Gap of a frustration-free condensate with 6 modes

N bosons with annihilators a, b, c, d, e, f have the Hamiltonian H/N, where H = B₁†B₁ + B₂†B₂ + B₃†B₃ + B₄†B₄ + B₅†B₅ + B₆†B₆ + B₇†B₇ + B₈†B₈ + B₉†B₉ + B₁₀†B₁₀ + B₁₁†B₁₁ + B₁₂†B₁₂ + B₁₃†B₁₃ and
B₁ = ac − b²
B₂ = 2ad − bc
B₃ = ae − bd
B₄ = 2ae − c²
B₅ = af − be
B₆ = af − cd
B₇ = 2bd − c²
B₈ = be − cd
B₉ = bf − ce
B₁₀ = bf − 2d²
B₁₁ = ce − 2d²
B₁₂ = cf − 2de
B₁₃ = df − e²
Bound the least nonzero level Δ as N → ∞.

All bounds are rounded outwards (lower ones down, upper ones up). The percentage width comes from the printed bounds.

H is a sum of positive terms hᵢⱼ, one for each pair of particles. On monomials in the creation operators it acts by differentiation, and is an integer matrix. It conserves n(b) + 2n(c) + 3n(d) + 4n(e) + 5n(f). Two particles: H = [[1,−2], [−1,2]] on ac,b²; H = [[4,−2], [−2,1]] on ad,bc; H = [[5,−1,−4], [−1,5,−4], [−2,−2,4]] on ae,bd,c²; H = [[2,−1,−1], [−1,2,−1], [−1,−1,2]] on af,be,cd; H = [[2,−1,−4], [−1,2,−4], [−2,−2,16]] on bf,ce,d²; H = [[1,−2], [−2,4]] on cf,de; H = [[1,−2], [−1,2]] on df,e²; and H = 0 on any other pair. So a pair term has norm 17.

Upper bounds. A condensate φ on which every B vanishes has zero energy. Move one boson to an eigenvector of the weighted sum of ∇B∇Bᵀ/|φ|². That state is an eigenstate of H/N up to an error of order 1/√N, so each nonzero eigenvalue x is at least Δ. For example, by amplitudes a:b:c:d:e:f,
1:0:0:0:0:0 has [[0,0,0,0,0,0], [0,0,0,0,0,0], [0,0,1,0,0,0], [0,0,0,4,0,0], [0,0,0,0,5,0], [0,0,0,0,0,2]], x²(x − 1)(x − 2)(x − 4)(x − 5) = 0, so Δ ≤ 1.
0:0:0:0:0:1 has [[2,0,0,0,0,0], [0,2,0,0,0,0], [0,0,1,0,0,0], [0,0,0,1,0,0], [0,0,0,0,0,0], [0,0,0,0,0,0]], x²(x − 1)²(x − 2)² = 0, so Δ ≤ 1.
1:2:4:4:8:16 has [[912,−208,−204,−64,8,32], [−208,752,−220,−256,−36,56], [−204,−220,549,−388,−88,44], [−64,−256,−388,1080,−202,−36], [8,−36,−88,−202,365,−106], [32,56,44,−36,−106,42]]/357, so Δ ≤ 1.259.
2:2:2:1:1:1 has [[15,−14,−9,4,8,4], [−14,29,−14,−4,0,2], [−9,−14,45,−26,−16,−2], [4,−4,−26,81,−14,−15], [8,0,−16,−14,44,−14], [4,2,−2,−15,−14,21]]/15, x²(5625x⁴ − 88125x³ + 486400x² − 1124850x + 923036) = 0, so Δ ≤ 2.080.

Lower bounds. H² sums products of pair terms that coincide (≥ 0), share one particle (T) or are disjoint (R ≥ 0). If T + tR ≥ κH for n particles and some fixed t, averaging over the n-subsets of N particles gives T + tR(n − 3)/(N − 3) ≥ κH(N − 2)/(n − 2). For large N the left side is at most H², so Δ ≥ κ/(n − 2). For n = 3, κ is the least generalized eigenvalue away from the zero mode. On the worst classes of connected states on which H acts, leaving out repeated spectra:
a²c,ab²: H = [[2,−2], [−2,2]], T = [[2,−2], [−2,2]], κ = 1
a²f,abe,acd,b²d,bc²: H = [[4,−1,−1,0,0], [−2,7,−1,−2,−4], [−2,−1,7,−2,−4], [0,−1,−1,12,−4], [0,−2,−2,−4,6]], T = [[8,−7,−7,4,8], [−14,22,1,−16,−8], [−14,1,33,−14,−20], [4,−8,−7,90,−32], [8,−4,−10,−32,26]], 112κ⁴ − 1787κ³ + 9049κ² − 14997κ + 2439 = 0, κ = 0.1819
abf,ace,ad²,b²e,bcd,c³: H = [[4,−1,−4,−2,−1,0], [−1,8,−4,−2,−1,−12], [−2,−2,24,0,−2,0], [−1,−1,0,6,−1,0], [−1,−1,−4,−2,8,−12], [0,−2,0,0,−2,12]], T = [[9,−5,−36,−10,2,24], [−5,50,−52,−18,21,−132], [−18,−26,288,12,−50,48], [−5,−9,12,24,−9,24], [2,21,−100,−18,55,−132], [4,−22,16,8,−22,96]], 45κ⁵ − 1314κ⁴ + 13020κ³ − 53004κ² + 84823κ − 32514 = 0, κ = 0.5459
acf,ade,b²f,bce,bd²,c²d: H = [[4,−2,−2,−1,0,−2], [−2,13,0,−2,−2,−4], [−1,0,6,−1,−4,0], [−1,−2,−2,5,−4,−2], [0,−1,−4,−2,26,−4], [−1,−2,0,−1,−4,8]], T = [[11,−18,−12,2,24,−8], [−18,113,16,−16,−50,−36], [−6,8,24,−6,−56,20], [2,−16,−12,18,−36,6], [12,−25,−56,−18,378,−96], [−4,−18,20,3,−96,48]], 329κ⁵ − 10158κ⁴ + 101822κ³ − 397746κ² + 586509κ − 259408 = 0, κ = 0.7745
af²,bef,cdf,ce²,d²e: H = [[4,−1,−1,0,0], [−2,4,−1,−2,−4], [−2,−1,4,−2,−4], [0,−1,−1,6,−4], [0,−2,−2,−4,24]], T = [[8,−4,−4,4,8], [−8,10,7,−10,−32], [−8,7,15,4,−80], [4,−5,2,24,−44], [8,−16,−40,−44,296]], 40κ⁴ − 749κ³ + 3355κ² − 4326κ + 1440 = 0, κ = 0.5167
cf²,def,e³: H = [[2,−2,0], [−4,5,−6], [0,−1,6]], T = [[2,−4,12], [−8,16,−48], [4,−8,24]], κ(κ − 5) = 0, κ = 0
That proves nothing.
For n = 4, t = 1, κ is the least generalized eigenvalue away from the zero mode. On the worst classes of connected states on which H acts, leaving out repeated spectra:
a³f,a²be,a²cd,ab²d,abc²,b³c: H = [[6,−1,−1,0,0,0], [−3,12,−1,−2,−4,0], [−3,−1,12,−2,−4,0], [0,−2,−2,16,−4,−6], [0,−4,−4,−4,8,−6], [0,0,0,−2,−2,9]], T + R = [[24,−14,−14,4,8,0], [−42,94,2,−34,−36,36], [−42,2,116,−32,−48,36], [12,−34,−32,198,−36,−96], [24,−36,−48,−36,76,−60], [0,12,12,−32,−20,72]], 338κ⁵ − 13299κ⁴ + 196755κ³ − 1345436κ² + 4112556κ − 4120848 = 0, κ = 1.874
the 8 states connected to a²bf: κ = 1.711
cf³,def²,e³f: H = [[3,−2,0], [−6,6,−6], [0,−2,6]], T + R = [[6,−8,12], [−24,34,−54], [12,−18,30]], κ² − 7κ + 2 = 0, κ = (7 − √41)/2
So Δ ≥ 0.149.

Lower bounds on Δ as n grows. Knabe's version uses only the n-particle gap ε and the pair term's norm, and the other columns are κ/(n − 2):
n | largest matrix | gap ε of H ≥ | Knabe (ε − 17)/(n − 2) | t = 0 | t = 1 | t = 100 | seconds
3 | 6 | 4 | none | none | none | none | 0.07
4 | 12 | 4.627 | none | 0.149 | 0.149 | 0.149 | 0.2
5 | 20 | 5 | none | 0.241 | 0.241 | 0.241 | 0.2
7 | 49 | 6 | none | 0.356 | 0.356 | 0.356 | 0.5
10 | 141 | 7.821 | none | 0.455 | 0.455 | 0.455 | 2

So 0.455 ≤ Δ ≤ 1, a width of 55% of the upper bound. A worst state (uncertified) at n = 10, t = 100 has mean composition ≈0:≈0:7:<1:10:83%, against 0:0:0:0:0:100% for the nearest tied best condensate above.